Quantum bond vibrations in a C₁₉H₁₃⁻ skeleton with one five-membered ring, one six-membered ring, one seven-membered ring and one eight-membered ring

In a Su–Schrieffer–Heeger model without Coulomb terms, 20 π electrons in all, each of spin ½, move on 19 carbon atoms, bonded along 1–2–3–4–5–6–7–8–9–10–11–12–1, 4–11, 5–19–18–17–6, 7–13–14–15–16–17. The one-electron matrix h has −t on each of the 22 bonds, and each t is the coordinate of its own untruncated oscillator, with the potential (t − 1)²/κ and the quantum ω. In units of an unstrained bond's hopping, κ = 0.5 and ω = 0.1. Enclose the ground energy E, counted from the free oscillators' zero-point energy.

Bounds are rounded outwards (lower ones down, upper ones up), and both terms of a bond's energy are rounded so as to lower it. The tables' gaps come from the printed numbers.

At t = 1, det(x + h) = x¹⁹ − 22x¹⁷ + 200x¹⁵ − 2x¹⁴ − 979x¹³ + 26x¹² + 2816x¹¹ − 128x¹⁰ − 4870x⁹ + 302x⁸ + 4970x⁷ − 356x⁶ − 2811x⁵ + 200x⁴ + 768x³ − 48x² − 72x + 6. The occupied Hückel levels are −2.497, −2.137, −1.829, −1.601, −1.406, −1.230, −0.945, −0.814, −0.385, −0.085, which before rounding give −25.857. A Lewis structure that doubles 2–3, 4–5, 6–17, 7–8, 9–10, 11–12, 13–14, 15–16, 18–19, at t = 1.5, gives E ≤ −9·2.5 = −22.5.

At any geometry the electrons' energy is at least −tr|X| + μ, with X = h − μ, and tr|X| ≤ tr(A + XA⁻¹X)/2 for every matrix A > 0. That is quadratic in the t's, so H lies above a set of softened harmonic oscillators. For μ = 0 and a diagonal A, each atom adds −A/2. A bond gains −ct², with c the mean of 1/A on its two atoms, and its ground energy is −c/(1 − κc) + (ω/2)(√(1 − κc) − 1).
A = 2, as in McClelland's bound, gives E ≥ −19·1 − 22(0.6667 + 0.0067) = −33.8148. Better, take A = 1.9 on the 13 atoms with two bonds and 2.3 on the six atoms with three bonds:
nine bonds of type 2–2: c = 10/19, 1 − κc = 14/19, energy −0.7143 − 0.0071
eight bonds of type 2–3: c = 210/437, 1 − κc = 332/437, energy −0.6326 − 0.0065
five bonds of type 3–3: c = 10/23, 1 − κc = 18/23, energy −0.5556 − 0.0058
So E ≥ −(13·1.9 + 6·2.3)/2 − 9·0.7214 − 8·0.6391 − 5·0.5614 = −33.6624.

From above, relaxing the bonds to t = 1 + κp, with p the bond order, moves the levels to −3.18, −2.76, −2.39, −2.11, −1.82, −1.57, −1.26, −1.07, −0.51, −0.18, at an elastic cost of 3.931. From the unrounded levels, that determinant gives E ≤ −29.764, and mixing in states with one phonon and one electron–hole pair gives E ≤ −29.823 (40 ms). The unrounded levels' HOMO–LUMO gap goes from 0.560 to 0.820. The tables give upper minus lower bound relative to the upper bound's gain over Hückel, here 3.966. The choice A = |X|, with μ at the Fermi level, makes the inequality exact at one geometry. At the relaxed one its diagonal is 1.77, 1.75, 1.73, 1.98, 1.98, 1.91, 1.98, 1.61, 1.74, 1.61, 2.03, 1.71, 1.66, 1.70, 1.71, 1.65, 2.01, 1.70, 1.71. The first two rows are worked above, and each later bound is a separate certificate with a full matrix A.
A | E ≥ | gap
a number | −33.8148 | 101%
by number of bonds | −33.6624 | 97%
|X| with every t ≈ 1.29 | −30.108 | 7.2%
|X| at the relaxed geometry | −30.023 | 5.0%
optimized (0.6 s) | −30.017 | 4.9%

At the relaxed geometry the comparison potential touches the true one and is convex, so for classical nuclei that geometry is the global minimum (to 10⁻⁶ in energy). The optimized A leaves frequencies of 0.61 to 0.88 times ω. Against the determinant it loses 0.253, 2.2% of that in the potential's minimum and 97.8% in zero-point energy, while the phonon admixture gains 0.059. Uncertified:
bonds | Hückel p | relaxed t | mean t in the lower bound
1–2 | 0.65 | 1.33 | 1.32
1–12 | 0.67 | 1.34 | 1.34
2–3 | 0.66 | 1.33 | 1.33
3–4 | 0.63 | 1.32 | 1.32
4–5 | 0.39 | 1.18 | 1.18
4–11 | 0.54 | 1.28 | 1.27
5–6 | 0.58 | 1.30 | 1.29
5–19 | 0.58 | 1.29 | 1.29
6–7 | 0.42 | 1.19 | 1.20
6–17 | 0.49 | 1.26 | 1.25
7–8 | 0.61 | 1.34 | 1.32
7–13 | 0.54 | 1.25 | 1.25
8–9 | 0.58 | 1.26 | 1.27
9–10 | 0.72 | 1.39 | 1.37
10–11 | 0.47 | 1.21 | 1.22
11–12 | 0.60 | 1.31 | 1.30
13–14 | 0.71 | 1.37 | 1.37
14–15 | 0.58 | 1.27 | 1.27
15–16 | 0.71 | 1.38 | 1.37
16–17 | 0.53 | 1.25 | 1.25
17–18 | 0.56 | 1.28 | 1.28
18–19 | 0.70 | 1.35 | 1.35

one change | range of relaxed t | E ≥, relaxed A | E ≥, optimized A | E ≤ | gap
ω = 0.03 | as above | −29.842 | −29.842 | −29.782 | 1.5%
ω = 0.3 | as above | −30.540 | −30.493 | −29.923 | 14%
ω = 0.5 | as above | −31.058 | −30.941 | −30.006 | 23%
ω = 1 | as above | −32.351 | −31.979 | −30.168 | 42%
κ = 0.1 | 1.04 to 1.07 | −26.695 | −26.694 | −26.650 | 5.5%
κ = 0.2 | 1.08 to 1.15 | −27.529 | −27.528 | −27.443 | 5.4%
κ = 0.3 | 1.11 to 1.23 | −28.362 | −28.359 | −28.236 | 5.2%
κ = 1.2 | 1.38 to 2.03 | unstable | −35.824 | −35.438 | 4.0%
κ = 1.5 | 1.44 to 2.33 | unstable | −38.336 | −37.887 | 3.7%